Ground-state phase diagram of the hard-core lattice gas on the Shastry–Sutherland lattice

The infinite Shastry–Sutherland lattice has sites (1,−2), (−2,−1), (2,1), (−1,2), repeated with periods (6,0) and (0,6), with metric R² = x² + y². Each site has an occupation n = 0 or 1, and H = Σ V nᵢnⱼ − Σ μ nᵢ, counting each pair once, with couplings labelled by symmetry class. No two particles may form a pair of class 1.

class | R² | example | pairs per site
1 | 8 | (4,−1) to (2,1) | 1/2
2 | 10 | (2,1) to (−1,2) | 2
3 | 20 | (−2,−1) to (2,1) | 1

Bound the ground-state energy per site, E₀, for all real V₂, V₃ and μ.

With spatial averages θ = ⟨n⟩ and P = ⟨nᵢnⱼ⟩, the energy per site is E = −μθ + 2V₂P₂ + V₃P₃. An inequality that holds in every state of a small cluster can be averaged over all the cluster's symmetry images. That makes it a linear constraint on these moments in any configuration, periodic or not. Below, a, b, c, … are the values on a cluster's sites, in order, and brackets give the classes of their pairs.

On the pair a (−2,−1), b (2,1) [in class 3], L₁ = ⟨b(1−a)⟩ = θ − P₃ ≥ 0.
On the triangle a (2,1), b (−1,2), c (1,4) [bc excluded; ab, ac in class 2], the integer N = b+c−a has ⟨N⟩ = θ and ⟨N²⟩ = 3θ − 4P₂, so N(N−1) ≥ 0 gives L₂ = θ − 2P₂ ≥ 0.
On the sites of L₂, (a+b+c−1)(a+b+c−2) ≥ 0 gives L₃ = 1 − 3θ + 2P₂ ≥ 0.
On the square a (1,−2), b (−2,−1), c (2,1), d (−1,2) [ab, ac, bd, cd in 2; ad, bc in 3], N = a+b+c+d has ⟨N⟩ = 4θ and ⟨N²⟩ = 4θ + 8P₂ + 4P₃, so (N−1)(N−2) ≥ 0 gives L₄ = 1 − 4θ + 4P₂ + 2P₃ ≥ 0.
On a (1,−2), b (−4,1), c (2,1), d (−1,2), e (1,4) [de excluded; ac, bd, cd, ce in 2; ad in 3; ab, be in a further class 5, with R² = 34; ae, bc in a further class 6, with R² = 36], N = b+c+2d+e−a has ⟨N⟩ = 4θ and ⟨N²⟩ = 8θ + 8P₂ − 4P₃, so (N−1)(N−2) ≥ 0 gives L₅ = 1 − 2θ + 4P₂ − 2P₃ ≥ 0.

These, with the obvious P₂ ≥ 0 and P₃ ≥ 0, enclose a polytope with 6 vertices. As E is linear, its least value at a vertex bounds E₀ from below.

vertex | k with Lₖ = 0 | θ | P₂ | P₃ | E
I | 2, 3, 4 | 1/2 | 1/4 | 0 | (V₂ − μ)/2
II | 4 | 1/4 | 0 | 0 | −μ/4
III | 1, 2 | 0 | 0 | 0 | 0
IV | 1, 2, 3, 5 | 1/2 | 1/4 | 1/2 | (V₂ + V₃ − μ)/2
V | 1, 5 | 1/4 | 0 | 1/4 | (V₃ − μ)/4
VI | 3, 4, 5 | 1/3 | 0 | 1/6 | (V₃ − 2μ)/6

Periodic structures realize these:
I: particles only where y ≡ 2 mod 3 (4-site cell).
II: particles only where x − y ≡ 2 mod 3 (4-site cell).
III: the empty lattice.
IV: particles only where 3x − y ≡ 1, 11 mod 12 (8-site cell).
V: particles only where x + y ≡ 1, 11 mod 12 (8-site cell).
VI: particles only where y ≡ 1, 5 mod 9 (12-site cell).

As all 6 are realized, the bound is always exact. A realized vertex is a ground state wherever no adjacent vertex (in brackets) is lower:
I: μ ≥ 2V₂ (II), μ ≥ V₂ (III), V₃ ≥ 0 (IV), V₃ + μ ≥ 3V₂ (VI).
II: 2V₂ ≥ μ (I), μ ≥ 0 (III), 2V₃ ≥ μ (VI).
III: V₂ ≥ μ (I), μ ≤ 0 (II), V₂ + V₃ ≥ μ (IV), V₃ ≥ μ (V).
IV: V₃ ≤ 0 (I), μ ≥ V₂ + V₃ (III), μ ≥ 2V₂ + V₃ (V), μ ≥ 3V₂ + 2V₃ (VI).
V: μ ≥ V₃ (III), 2V₂ + V₃ ≥ μ (IV), V₃ + μ ≤ 0 (VI).
VI: 3V₂ ≥ V₃ + μ (I), μ ≥ 2V₃ (II), 3V₂ + 2V₃ ≥ μ (IV), V₃ + μ ≥ 0 (V).

The last table starts from the box in which each moment has its own range, and admits the Lₖ by cluster size. It counts the region's vertices and those that a structure realizes. The searches whose results were kept took under 0.01 s, with candidate clusters and inequalities already listed.

inequalities | vertices | realized | relative volume
none | 8 | 1 | 96.0
up to 2 sites | 6 | 1 | 48.0
up to 3 sites | 5 | 3 | 1.11
up to 4 sites | 6 | 5 | 1.06
up to 5 sites | 6 | 6 | 1.00